LiB⁶⁺ at a bond length of 0.24: a lower bound from the local energy of a Jastrow function, built term by term from a shortlist

Two electrons move around these fixed nuclei, with positions (x, y, z) in bohr:
  1: charge 5 at (0, 0, −0.043)
  2: charge 3 at (0, 0, 0.197)
E is the ground-state energy. In atomic units, without the constant repulsion between the nuclei, H = −∇²/2 + V, where ∇ acts on the coordinates of both electrons, u is the distance between them, and V is 1/u plus the sum over electrons and nuclei of −(charge)/(distance). Write Δ for ∇².
A variational calculation with many Gaussians gives −44.582, a little above E (computed). The task is to prove a lower bound without a basis set.

Terms that are alike share a coefficient, and are written as sums:
  Σ is over all the nuclei
  Σ_A is over nucleus 1
  Σ_B is over nucleus 2
  Σ_K is over the pair (1, 2), 0.24 apart
Inside a sum, a is an electron's distance from the first nucleus and b from the second. So |∇a| = 1 and Δa = 2/a, and c = ∇a·∇b is the cosine of the angle between the directions to the two nuclei. Also r² = x² + y² + z². A term for one electron stands for its sum over both.
Terms for both electrons depend on u and, inside a sum, on the electrons' distances a₁ and a₂ from the nucleus, on Hylleraas's coordinates s = a₁ + a₂ and t = a₁ − a₂, and on the scalar product h of their positions measured from it. In those terms p = a₁a₂, and c is instead h/p, the cosine of the angle between the electrons. Then
  |∇s|² = 2, |∇t|² = 2, |∇u|² = 2, |∇h|² = (s² + t²)/2, ∇s·∇t = 0, ∇s·∇u = s(1 − c)/u, ∇s·∇h = sc, ∇t·∇u = t(1 + c)/u, ∇t·∇h = −tc, ∇u·∇h = −u, Δs = 2s/p, Δt = −2t/p, Δu = 4/u, Δh = 0.
They may also use g = Σ(1/(0.03 + a²)) and w = z/(0.05 + r²), with a subscript for the electron.

The local energy of φ = exp(−S) is
  W = Hφ/φ = V + ΔS/2 − |∇S|²/2.
For any state ψ, integration by parts gives ⟨ψ|H − W|ψ⟩ = ∫|∇ψ − ψ∇φ/φ|²/2 ≥ 0, so E ≥ inf W (Barta's inequality). Here S must be finite inside the region. It may have cusps, but no kink across a surface, which would add a delta function to W. W is concave in the coefficients of S, so optimizing them is a convex problem with one constraint for each configuration, and only a few constraints are active. Adding a multiple of f to S changes W at the rate Δf/2 − ∇S·∇f. It can raise the best bound by at most its coefficient times the sum of these rates, weighted by the active constraints' Lagrange multipliers. Limits are for ε → 0⁺. Where W diverges, the constraint is that its leading coefficient is not negative, and the rates are those of that coefficient. The rates use the printed coefficients. Multipliers and optimized values are only computed. The multipliers add up to 1, apart from those where W diverges, and negligible ones are left out. “Proved” means that W ≥ the bound was verified for all configurations by interval arithmetic on boxes, with 1/r as a coordinate far away, and with each pole bounded through its coefficient. In six dimensions that is costly, so only the last S is proved. To keep it affordable, the optimization holds the coefficient of each pole at a nucleus above 0.06, and that of 1/u above 0.15. The proved bound is rounded down, and the gaps and the final percentage come from the printed energies.

Start with S = α Σ_A(a) + β Σ_B(a), a product of orbitals on all the nuclei. W's poles at the nuclei must not be negative, so α ≥ 5 and β ≥ 3. But far away all the ∇a are parallel, so |∇S|² tends to at least 128, and the best bound is only −64. S needs each cusp only near its own nucleus.

The first new term comes from a scan of logarithms and reciprocals of sums over the nuclei, with constants sized from the charges and the variational calculation. Every candidate in turn is added, with all the coefficients roughly optimized, and one is picked by how much of the gap to the computed E it closes, with a penalty for its length. The other candidates shown are sampled afterwards, favouring those that gain, but leaving out any that beat it or nearly tie.

Round 1. About 60 candidates are tried for a term γf, including these:
  f = ln(1.5 Σ_A(exp(−10a)) + Σ_B(exp(−10a))).
  f = ln(2 Σ_A(exp(−4a)) + Σ_B(exp(−4a))).
  f = ln(Σ(1/(1 + a)²)), for which, with m for the sum, ∇m = Σ((−2/(1 + a)³)∇a), Δm = Σ(6/(1 + a)⁴ − 4/(a(1 + a)³)) and Δf = Δm/m − |∇m|²/m².
  f = ln(Σ(exp(−6a))), for which, with m for the sum, ∇m = Σ((−6 exp(−6a))∇a), Δm = Σ((36 − 12/a) exp(−6a)) and Δf = Δm/m − |∇m|²/m².
With all the coefficients optimized again:
  f | best γ | bound
  ln(1.5 Σ_A(exp(−10a)) + Σ_B(exp(−10a))) | −0.20 | −47.8
  ln(2 Σ_A(exp(−4a)) + Σ_B(exp(−4a))) | −1.1 | −46.8
  ln(Σ(1/(1 + a)²)) | −4.2 | −51.7
  ln(Σ(exp(−6a))) | −0.47 | −47.1
Keep ln(2 Σ_A(exp(−4a)) + Σ_B(exp(−4a))), so that S = α Σ_A(a) + β Σ_B(a) + γ ln(2 Σ_A(exp(−4a)) + Σ_B(exp(−4a))).
Refined further, the optimum has γ ≈ −1.11, β ≈ 0.605 and α ≈ 1.34, and before rounding gives inf W ≈ −46.79 (computed), which leaves a gap of 2.2 to the computed E.
At the optimum, the active constraints are:
  (1) electron 1 at (0.2, 0, 0.08), 0.23 from nuclei 1 and 2; electron 2 at (−0.2, 0, 0.08), 0.23 from nuclei 1 and 2; u ≈ 0.40: multiplier 0.81
  (2) electron 1 at (0, 0, −0.114), 0.071 from nucleus 1; electron 2 at (0.001, 0, 0.318), 0.12 from nucleus 2; u ≈ 0.43: multiplier 0.19
  (3) electron 1 at (ε, 0, −0.043), on nucleus 1; electron 2 at (0.51, 0, 0.27), 0.52 from nucleus 2; u ≈ 0.60: εW → α − 3.36γ − 5 (to three digits), multiplier 0.94

Later terms often gain nothing until others are there, so a larger search, which is not shown, first makes a shortlist. From about 240 simple terms, sized in the same way, it adds many to S, picking each to reduce the mean square of W's shortfall below a goal near the computed E. It then drops the least useful of them until 10 are left, and repeats the adding and dropping twice more.
The later rounds go back to the S of round 1, and only decide in what order to add these terms, and when to stop. Each optimizes roughly with every unused one, then fully with the three that look best, and keeps the best of those. Their pairs are tried too, and the best pair is kept instead if it does clearly better and none of the three gains much alone. Only then are the pairs shown, without near-ties. A few other terms are drawn at random for comparison. They are never kept, and are left out if they nearly tie with the best of the three, or beat it.

Round 2. The shortlist has 10 candidates for a term δf, and these look best:
  f = Σ_K(b/(0.5 + a)), Δf = Σ_K(2/(b(0.5 + a)) − 2b/(a(0.5 + a)²) − 2c/(0.5 + a)² + 2b/(0.5 + a)³).
  f = Σ_A(u²/(1 + s + u)²), Δf = Σ_A(12/(1 + s + u)² − 8s(1 − c)/(1 + s + u)³ − 24u/(1 + s + u)³ − 4su²/(p(1 + s + u)³) + 12su(1 − c)/(1 + s + u)⁴ + 24u²/(1 + s + u)⁴).
  f = ln(0.5 + u), Δf = 4/(u(0.5 + u)) − 2/(0.5 + u)².
Another, for comparison:
  f = Σ_B(t²u/(0.2 + s)²), Δf = Σ_B(4t²(2 + c)/(u(0.2 + s)²) + 4u/(0.2 + s)² − 4t²u/(p(0.2 + s)²) + 4st²(c − 1)/(u(0.2 + s)³) − 4st²u/(p(0.2 + s)³) + 12t²u/(0.2 + s)⁴).
With all the coefficients optimized again:
  f | rates at (1), (2), (3) | weighted sum | best δ | bound
  Σ_K(b/(0.5 + a)) | 0.84, −13, −0.96 | −2.7 | −0.18 | −46.33
  Σ_A(u²/(1 + s + u)²) | −1.0, −1.9, −0.068 | −1.2 | −0.77 | −46.05
  ln(0.5 + u) | −7.8, −9.9, 0 | −8.2 | −0.14 | −45.77
  Σ_B(t²u/(0.2 + s)²) | 1.8, −0.47, 0 | 1.4 | 0.021 | −46.76
Keep ln(0.5 + u), so that S = α Σ_A(a) + β Σ_B(a) + γ ln(2 Σ_A(exp(−4a)) + Σ_B(exp(−4a))) + δ ln(0.5 + u).
Refined further, the optimum has δ ≈ −0.137, γ ≈ −1.1, β ≈ 0.632 and α ≈ 1.4, and before rounding gives inf W ≈ −45.77 (computed), which leaves a gap of 1.2.
At the optimum, the active constraints are:
  (1) electron 1 at (0.107, 0, −0.049), 0.11 from nucleus 1; electron 2 at (0.163, 0, 0.252), 0.17 from nucleus 2; u ≈ 0.31: multiplier 0.72
  (2) electron 1 at (0.14, 0, 0.05), 0.17 from nucleus 1; electron 2 at (0.58, 0, 0.27), 0.58 from nucleus 2; u ≈ 0.49: multiplier 0.21
  (3) electron 1 at (0.19, 0, 0.1), 0.21 from nucleus 2; electron 2 at (−0.19, 0, 0.1), 0.21 from nucleus 2; u ≈ 0.38: multiplier 0.07

Round 3. The shortlist has nine candidates for a term ηf, and these look best:
  f = Σ_K(ln(0.1 + ab)), Δf = Σ_K(2a/(b(0.1 + ab)) + 2b/(a(0.1 + ab)) + 2c/(0.1 + ab) − a²/(0.1 + ab)² − b²/(0.1 + ab)² − 2abc/(0.1 + ab)²).
  f = Σ_A(u²/(1 + s + u)²).
  f = Σ_A(t²/(0.3 + u)), Δf = Σ_A(4/(0.3 + u) − 4t²/(p(0.3 + u)) − 4t²(2 + c)/(u(0.3 + u)²) + 4t²/(0.3 + u)³).
Others, for comparison:
  f = √(0.1 + r²), Δf = 3/√(0.1 + r²) − r²/((0.1 + r²)√(0.1 + r²)).
  f = ln(Σ(1/(0.5 + a)⁴)), for which, with m for the sum, ∇m = Σ((−4/(0.5 + a)⁵)∇a), Δm = Σ(20/(0.5 + a)⁶ − 8/(a(0.5 + a)⁵)) and Δf = Δm/m − |∇m|²/m².
  f = √(0.03 + r²), Δf = 3/√(0.03 + r²) − r²/((0.03 + r²)√(0.03 + r²)).
With all the coefficients optimized again:
  f | rates at (1), (2), (3) | weighted sum | best η | bound
  Σ_K(ln(0.1 + ab)) | 6.2, −9.4, −0.65 | 2.4 | 0.045 | −45.73
  Σ_A(u²/(1 + s + u)²) | 0.37, 0.74, −0.83 | 0.36 | 0.44 | −45.63
  Σ_A(t²/(0.3 + u)) | −2.6, −7.8, 2.9 | −3.3 | −0.033 | −45.72
  √(0.1 + r²) | 1.3, −2.2, 1.1 | 0.55 | 0.051 | −45.75
  ln(Σ(1/(0.5 + a)⁴)) | −1.5, 20, 16 | 4.2 | 0.0069 | −45.75
  √(0.03 + r²) | 1.6, −2.2, 0.41 | 0.72 | 0.040 | −45.74
Keep Σ_A(u²/(1 + s + u)²), so that S = α Σ_A(a) + β Σ_B(a) + γ ln(2 Σ_A(exp(−4a)) + Σ_B(exp(−4a))) + δ ln(0.5 + u) + η Σ_A(u²/(1 + s + u)²).
Refined further, the optimum has η ≈ 0.437, δ ≈ −0.213, γ ≈ −1.09, β ≈ 0.627 and α ≈ 1.44, and before rounding gives inf W ≈ −45.63 (computed), which leaves a gap of 1.0.
At the optimum, the active constraints are:
  (1) electron 1 at (0.113, 0, −0.035), 0.11 from nucleus 1; electron 2 at (0.143, 0, 0.248), 0.15 from nucleus 2; u ≈ 0.28: multiplier 0.39
  (2) electron 1 at (0.2, 0, 0.1), 0.22 from nucleus 2; electron 2 at (−0.2, 0, 0.1), 0.22 from nucleus 2; u ≈ 0.40: multiplier 0.33
  (3) electron 1 at (0.14, 0, 0.07), 0.18 from nucleus 1; electron 2 at (0.5, 0, 0.26), 0.50 from nucleus 2; u ≈ 0.41: multiplier 0.13
  (4) electron 1 at (0, 0, −0.1), 0.057 from nucleus 1; electron 2 at (0, 0, −0.92), 0.88 from nucleus 1; u ≈ 0.82: multiplier 0.11
  (5) electron 1 at (0.04, 0, −0.12), 0.087 from nucleus 1; electron 2 at (0.13, 0, 0.24), 0.14 from nucleus 2; u ≈ 0.37: multiplier 0.04
  (6) electron 1 at (0.06, 0, 0.25), 0.080 from nucleus 2; electron 2 at (0.06 + 0.2ε, −0.3ε, 0.25 + 0.9ε), 0.080 from nucleus 2; u → 0: εW → 4.13δ + 1.03 (to three digits), multiplier 0.39

Round 4. The shortlist has eight candidates for a term ζf, and these look best:
  f = Σ_K(ln(0.1 + ab)).
  f = Σ_K(b/(0.5 + a)).
  f = Σ_B(1/(0.01 + a²)), Δf = Σ_B(8a²/(0.01 + a²)³ − 6/(0.01 + a²)²).
Others, for comparison:
  f = Σ_A(h/(1 + s)²), Δf = Σ_A(−4hs/(p(1 + s)³) − 4sc/(1 + s)³ + 12h/(1 + s)⁴).
  f = Σ_A(t²/(0.2 + s)), Δf = Σ_A(4/(0.2 + s) − 4t²/(p(0.2 + s)) − 2st²/(p(0.2 + s)²) + 4t²/(0.2 + s)³).
  f = Σ_A(1/(0.03 + a²)), Δf = Σ_A(8a²/(0.03 + a²)³ − 6/(0.03 + a²)²).
  f = z/(0.03 + r²)², Δf = 24r²z/(0.03 + r²)⁴ − 20z/(0.03 + r²)³.
With all the coefficients optimized again:
  f | rates at (1), (2), (3), (4), (5), (6) | weighted sum | best ζ | bound
  Σ_K(ln(0.1 + ab)) | 7.9, −2.3, −9.3, 20, 17, 0 | 4.0 | 0.042 | −45.56
  Σ_K(b/(0.5 + a)) | 0.19, 1.4, 1.5, −19, −8.6, 0 | −1.7 | −0.043 | −45.59
  Σ_B(1/(0.01 + a²)) | 1600, 1200, 660, 470, 1600, 0 | 1200 | 0.000064 | −45.59
  Σ_A(h/(1 + s)²) | −0.64, 0.79, −1.4, −1.9, 0.92, 0 | −0.34 | −0.22 | −45.60
  Σ_A(t²/(0.2 + s)) | −0.41, 2.9, −1.1, −24, −2.2, 0 | −2.1 | no gain (meaning under about 1% of what is left to gain)
  Σ_A(1/(0.03 + a²)) | −110, 540, 270, −1700, −590, 0 | −40 | no gain
  z/(0.03 + r²)² | 2500, 420, −1000, 11000, 6600, 0 | 2500 | 0.000012 | −45.61
Some pairs, as ζf + κg:
  f | g | best ζ, κ | bound
  Σ_K(ln(0.1 + ab)) | Σ_B(1/(0.01 + a²)) | 0.055, 0.000083 | −45.50
  Σ_K(ln(0.1 + ab)) | Σ_K(b/(0.5 + a)) | 0.030, −0.061 | −45.52
  Σ_K(b/(0.5 + a)) | Σ_B(1/(0.01 + a²)) | −0.029, 0.000037 | −45.58
Keep Σ_K(ln(0.1 + ab)) and Σ_B(1/(0.01 + a²)), so that S = α Σ_A(a) + β Σ_B(a) + γ ln(2 Σ_A(exp(−4a)) + Σ_B(exp(−4a))) + δ ln(0.5 + u) + η Σ_A(u²/(1 + s + u)²) + ζ Σ_K(ln(0.1 + ab)) + κ Σ_B(1/(0.01 + a²)).
Refined further, the optimum has κ ≈ 0.0000812, ζ ≈ 0.0556, η ≈ 0.548, δ ≈ −0.213, γ ≈ −1.04, β ≈ 0.633 and α ≈ 1.49, and before rounding gives inf W ≈ −45.5 (computed), which leaves a gap of 0.92.
At the optimum, the active constraints with the largest multipliers, apart from those where W diverges, are:
  (1) electron 1 at (0.106, 0, 0.006), 0.12 from nucleus 1; electron 2 at (0.306, 0, 0.342), 0.34 from nucleus 2; u ≈ 0.39: multiplier 0.66
  (2) electron 1 at (0.24, 0, 0.07), 0.27 from nuclei 1 and 2; electron 2 at (−0.24, 0, 0.07), 0.27 from nuclei 1 and 2; u ≈ 0.48: multiplier 0.21
  (3) electron 1 at (0, 0, −0.15), 0.11 from nucleus 1; electron 2 at (0, 0, 0.4), 0.20 from nucleus 2; u ≈ 0.55: multiplier 0.05
  (4) electron 1 at (0, 0, 0.24), 0.043 from nucleus 2; electron 2 at (0, 0, 0.57), 0.37 from nucleus 2; u ≈ 0.33: multiplier 0.04

Round 5. The shortlist has six candidates for a term νf, and these look best:
  f = Σ_A(1/(0.01 + a²)), Δf = Σ_A(8a²/(0.01 + a²)³ − 6/(0.01 + a²)²).
  f = Σ_A(t²/(0.3 + u)).
  f = Σ(t²/(0.2 + s + u)²), Δf = Σ(4/(0.2 + s + u)² − 4t²/(p(0.2 + s + u)²) − 8t²(2 + c)/(u(0.2 + s + u)³) − 4st²/(p(0.2 + s + u)³) + 12st²(1 − c)/(u(0.2 + s + u)⁴) + 24t²/(0.2 + s + u)⁴).
Others, for comparison:
  f = Σ_B(ln(1 + s)), Δf = Σ_B(2s/(p(1 + s)) − 2/(1 + s)²).
  f = Σ_K(1/(a + b)), Δf = Σ_K(−2/(a(a + b)²) − 2/(b(a + b)²) + 4(1 + c)/(a + b)³).
With all the coefficients optimized again:
  f | best ν | bound
  Σ_A(1/(0.01 + a²)) | 0.000023 | −45.49
  Σ_A(t²/(0.3 + u)) | −0.067 | −45.31
  Σ(t²/(0.2 + s + u)²) | −0.079 | −45.38
  Σ_B(ln(1 + s)) | −0.23 | −45.43
  Σ_K(1/(a + b)) | no gain
Keep Σ_A(t²/(0.3 + u)), so that S = α Σ_A(a) + β Σ_B(a) + γ ln(2 Σ_A(exp(−4a)) + Σ_B(exp(−4a))) + δ ln(0.5 + u) + η Σ_A(u²/(1 + s + u)²) + ζ Σ_K(ln(0.1 + ab)) + κ Σ_B(1/(0.01 + a²)) + ν Σ_A(t²/(0.3 + u)).
Refined further, the optimum has ν ≈ −0.0655, κ ≈ 0.0000862, ζ ≈ 0.0937, η ≈ 0.318, δ ≈ −0.213, γ ≈ −1.01, β ≈ 0.66 and α ≈ 1.46, and before rounding gives inf W ≈ −45.31 (computed), which leaves a gap of 0.73.
At the optimum, the active constraints are:
  (1) electron 1 at (0.02, 0, −0.22), 0.18 from nucleus 1; electron 2 at (0.18, 0, 0.16), 0.18 from nucleus 2; u ≈ 0.41: multiplier 0.42
  (2) electron 1 at (0.12, 0, −0.01), 0.12 from nucleus 1; electron 2 at (0.28, 0, 0.21), 0.28 from nucleus 2; u ≈ 0.27: multiplier 0.38
  (3) electron 1 at (0.06, 0, 0.14), 0.083 from nucleus 2; electron 2 at (0.1, 0, −0.2), 0.19 from nucleus 1; u ≈ 0.34: multiplier 0.2
  (4) electron 1 at (0.06, 0, −0.14), 0.11 from nucleus 1; electron 2 at (0.06 + 0.9ε, −0.2ε, 0.4ε − 0.14), 0.11 from nucleus 1; u → 0: εW → 3.98δ + 0.995 (to three digits), multiplier 0.3
  (5) electron 1 at (ε², 0, −0.043), on nucleus 1; electron 2 at (ε, 0, 0.1ε − 0.043), on nucleus 1; u → 0: ε²W → α − 3.36γ + 2.4ζ − 5 (to three digits), multiplier 0.57

Round 6. The shortlist has five candidates for a term τf, and these look best:
  f = Σ_A(1/(0.01 + a²)).
  f = Σ(t²u/(0.2 + s)³), Δf = Σ(4t²(2 + c)/(u(0.2 + s)³) + 4u/(0.2 + s)³ − 4t²u/(p(0.2 + s)³) + 6st²(c − 1)/(u(0.2 + s)⁴) − 6st²u/(p(0.2 + s)⁴) + 24t²u/(0.2 + s)⁵).
  f = w₁w₂.
With all the coefficients optimized again:
  f | rates at (1), (2), (3), (4), (5) | weighted sum | best τ | bound
  Σ_A(1/(0.01 + a²)) | 1800, 1400, 1700, 0, 0 | 1600 | 0.000076 | −45.22
  Σ(t²u/(0.2 + s)³) | 3.7, 5.4, −2.2, 0, 0 | 3.2 | 0.023 | −45.25
  w₁w₂ | 160, 9.2, 310, 0, 0 | 130 | 0.00089 | −45.25
Keep Σ_A(1/(0.01 + a²)), so that S = α Σ_A(a) + β Σ_B(a) + γ ln(2 Σ_A(exp(−4a)) + Σ_B(exp(−4a))) + δ ln(0.5 + u) + η Σ_A(u²/(1 + s + u)²) + ζ Σ_K(ln(0.1 + ab)) + κ Σ_B(1/(0.01 + a²)) + ν Σ_A(t²/(0.3 + u)) + τ Σ_A(1/(0.01 + a²)).
Refined further, the optimum has τ ≈ 0.0000783, ν ≈ −0.0774, κ ≈ 0.0000986, ζ ≈ 0.0914, η ≈ 0.282, δ ≈ −0.213, γ ≈ −1.01, β ≈ 0.659 and α ≈ 1.45, and before rounding gives inf W ≈ −45.22 (computed), which leaves a gap of 0.64.
At the optimum, the active constraints are:
  (1) electron 1 at (0.19, 0, 0.16), 0.19 from nucleus 2; electron 2 at (0.07, 0, −0.24), 0.21 from nucleus 1; u ≈ 0.42: multiplier 0.47
  (2) electron 1 at (0.067, 0, −0.035), 0.067 from nucleus 1; electron 2 at (0.255, 0, 0.115), 0.27 from nucleus 2; u ≈ 0.24: multiplier 0.23
  (3) electron 1 at (0.07, 0, 0.16), 0.079 from nucleus 2; electron 2 at (0.23, 0, −0.1), 0.24 from nucleus 1; u ≈ 0.31: multiplier 0.19
  (4) electron 1 at (0.25, 0, 0.07), 0.27 from nucleus 1; electron 2 at (−0.25, 0, 0.07), 0.27 from nucleus 1; u ≈ 0.50: multiplier 0.08
  (5) electron 1 at (0.12, 0, 0.14), 0.13 from nucleus 2; electron 2 at (0.24, 0, −0.13), 0.26 from nucleus 1; u ≈ 0.30: multiplier 0.03
  (6) electron 1 at (0.22, 0, 0.1), 0.24 from nucleus 2; electron 2 at (0.22 + 0.5ε, −0.8ε, 0.1 − 0.4ε), 0.24 from nucleus 2; u → 0: εW → 3.9δ + 0.976 (to three digits), multiplier 0.34

Round 7. The shortlist has four candidates for a term ξf, and these look best:
  f = Σ(t²/(0.2 + s + u)²).
  f = Σ(t²u/(0.2 + s)³).
  f = Σ_K(b/(0.5 + a)).
Others, for comparison:
  f = Σ(u/(1 + s)), Δf = Σ(4/(u(1 + s)) − 2s(1 − c)/(u(1 + s)²) − 2su/(p(1 + s)²) + 4u/(1 + s)³).
  f = Σ_B(t²/(0.5 + s + u)²), Δf = Σ_B(4/(0.5 + s + u)² − 4t²/(p(0.5 + s + u)²) − 8t²(2 + c)/(u(0.5 + s + u)³) − 4st²/(p(0.5 + s + u)³) + 12st²(1 − c)/(u(0.5 + s + u)⁴) + 24t²/(0.5 + s + u)⁴).
  f = Σ_A(√(0.1 + a²)), Δf = Σ_A(3/√(0.1 + a²) − a²/((0.1 + a²)√(0.1 + a²))).
With all the coefficients optimized again:
  f | rates at (1), (2), (3), (4), (5), (6) | weighted sum | best ξ | bound
  Σ(t²/(0.2 + s + u)²) | 2.1, −7.7, −7.2, 2.5, −1.2, 0 | −2.0 | −0.060 | −45.166
  Σ(t²u/(0.2 + s)³) | 3.7, 3.3, −0.51, 4.7, 3.8, 0 | 2.9 | 0.029 | −45.168
  Σ_K(b/(0.5 + a)) | −4.1, −3.9, 12, −2.0, 3.1, 0 | −0.61 | −0.094 | −45.186
  Σ(u/(1 + s)) | −4.7, 8.6, 1.2, −9.1, 2.4, 2.6 | 0.23 | no gain
  Σ_B(t²/(0.5 + s + u)²) | 0.10, 1.2, −5.1, 0.82, −1.8, 0 | −0.63 | −0.035 | −45.203
  Σ_A(√(0.1 + a²)) | −0.20, 2.7, 1.6, −1.0, 0.58, 0 | 0.77 | 0.032 | −45.197
Some pairs, as ξf + θg:
  f | g | best ξ, θ | bound
  Σ(t²u/(0.2 + s)³) | Σ_K(b/(0.5 + a)) | 0.031, −0.079 | −45.15
  Σ(t²/(0.2 + s + u)²) | Σ_K(b/(0.5 + a)) | −0.084, −0.13 | −45.07
  Σ(t²/(0.2 + s + u)²) | Σ(t²u/(0.2 + s)³) | −0.052, 0.020 | −45.11
Keep Σ(t²/(0.2 + s + u)²) and Σ_K(b/(0.5 + a)), so that S = α Σ_A(a) + β Σ_B(a) + γ ln(2 Σ_A(exp(−4a)) + Σ_B(exp(−4a))) + δ ln(0.5 + u) + η Σ_A(u²/(1 + s + u)²) + ζ Σ_K(ln(0.1 + ab)) + κ Σ_B(1/(0.01 + a²)) + ν Σ_A(t²/(0.3 + u)) + τ Σ_A(1/(0.01 + a²)) + ξ Σ(t²/(0.2 + s + u)²) + θ Σ_K(b/(0.5 + a)).
Refined further, the optimum has θ ≈ −0.13, ξ ≈ −0.0834, τ ≈ 0.000112, ν ≈ −0.0423, κ ≈ 0.000148, ζ ≈ 0.0567, η ≈ 0.262, δ ≈ −0.205, γ ≈ −0.997, β ≈ 0.912 and α ≈ 1.47, and before rounding gives inf W ≈ −45.07 (computed), which leaves a gap of 0.49.

Round 8. The shortlist has two candidates for a term ωf:
  f = Σ(t²u/(0.2 + s)³).
  f = w₁w₂.
Others, for comparison:
  f = Σ(t²u/(1 + s)³), Δf = Σ(4t²(2 + c)/(u(1 + s)³) + 4u/(1 + s)³ − 4t²u/(p(1 + s)³) + 6st²(c − 1)/(u(1 + s)⁴) − 6st²u/(p(1 + s)⁴) + 24t²u/(1 + s)⁵).
  f = Σ_A(h/(0.2 + s)²), Δf = Σ_A(−4hs/(p(0.2 + s)³) − 4sc/(0.2 + s)³ + 12h/(0.2 + s)⁴).
  f = Σ_K(ln(a + b)), Δf = Σ_K(2/(a(a + b)) + 2/(b(a + b)) − 2(1 + c)/(a + b)²).
With all the coefficients optimized again:
  f | best ω | bound
  Σ(t²u/(0.2 + s)³) | 0.024 | −45.01
  w₁w₂ | 0.00052 | −45.05
  Σ(t²u/(1 + s)³) | 0.047 | −45.06
  Σ_A(h/(0.2 + s)²) | −0.028 | −45.06
  Σ_K(ln(a + b)) | −0.0080 | −45.06
Keep Σ(t²u/(0.2 + s)³), so that S = α Σ_A(a) + β Σ_B(a) + γ ln(2 Σ_A(exp(−4a)) + Σ_B(exp(−4a))) + δ ln(0.5 + u) + η Σ_A(u²/(1 + s + u)²) + ζ Σ_K(ln(0.1 + ab)) + κ Σ_B(1/(0.01 + a²)) + ν Σ_A(t²/(0.3 + u)) + τ Σ_A(1/(0.01 + a²)) + ξ Σ(t²/(0.2 + s + u)²) + θ Σ_K(b/(0.5 + a)) + ω Σ(t²u/(0.2 + s)³).
Refined further, the optimum has ω ≈ 0.0235, θ ≈ −0.175, ξ ≈ −0.0772, τ ≈ 0.0000866, ν ≈ −0.0545, κ ≈ 0.0000883, ζ ≈ 0.0564, η ≈ 0.171, δ ≈ −0.203, γ ≈ −0.965, β ≈ 1.02 and α ≈ 1.52, and before rounding gives inf W ≈ −45.01 (computed), which leaves a gap of 0.43.

Round 9. The shortlist has one candidate for a term σf:
  f = w₁w₂.
Others, for comparison:
  f = (g₁ + g₂)/(0.3 + u).
  f = Σ_A(t²/(0.5 + s)³), Δf = Σ_A(4/(0.5 + s)³ − 4t²/(p(0.5 + s)³) − 6st²/(p(0.5 + s)⁴) + 24t²/(0.5 + s)⁵).
  f = (w₁ − w₂)²/(0.3 + u).
With all the coefficients optimized again:
  f | best σ | bound
  w₁w₂ | 0.0010 | −44.95
  (g₁ + g₂)/(0.3 + u) | no gain
  Σ_A(t²/(0.5 + s)³) | 0.058 | −45.00
  (w₁ − w₂)²/(0.3 + u) | −0.00019 | −44.99
Keep w₁w₂, so that S = α Σ_A(a) + β Σ_B(a) + γ ln(2 Σ_A(exp(−4a)) + Σ_B(exp(−4a))) + δ ln(0.5 + u) + η Σ_A(u²/(1 + s + u)²) + ζ Σ_K(ln(0.1 + ab)) + κ Σ_B(1/(0.01 + a²)) + ν Σ_A(t²/(0.3 + u)) + τ Σ_A(1/(0.01 + a²)) + ξ Σ(t²/(0.2 + s + u)²) + θ Σ_K(b/(0.5 + a)) + ω Σ(t²u/(0.2 + s)³) + σw₁w₂.
Refined further, the optimum has σ ≈ 0.00104, ω ≈ 0.0267, θ ≈ −0.134, ξ ≈ −0.0632, τ ≈ 0.0000901, ν ≈ −0.0745, κ ≈ 0.0000865, ζ ≈ 0.0587, η ≈ 0.23, δ ≈ −0.206, γ ≈ −0.986, β ≈ 0.929 and α ≈ 1.48, and before rounding gives inf W ≈ −44.95 (computed), which leaves a gap of 0.37.

With the coefficients rounded one at a time, optimizing the rest again, and with room left for the interval arithmetic,
  S = 1.466 Σ_A(a) + 0.933 Σ_B(a) − 0.993 ln(2 Σ_A(exp(−4a)) + Σ_B(exp(−4a))) − 0.201 ln(0.5 + u) + 0.2 Σ_A(u²/(1 + s + u)²) + 0.056 Σ_K(ln(0.1 + ab)) + 0.00009 Σ_B(1/(0.01 + a²)) − 0.07 Σ_A(t²/(0.3 + u)) + 0.00009 Σ_A(1/(0.01 + a²)) − 0.06 Σ(t²/(0.2 + s + u)²) − 0.14 Σ_K(b/(0.5 + a)) + 0.026 Σ(t²u/(0.2 + s)³) + 0.001w₁w₂
is proved to give E ≥ −44.99. Without the electrons' repulsion the energy would be −48.19 (computed), so the bound recovers about 89% of what the repulsion adds.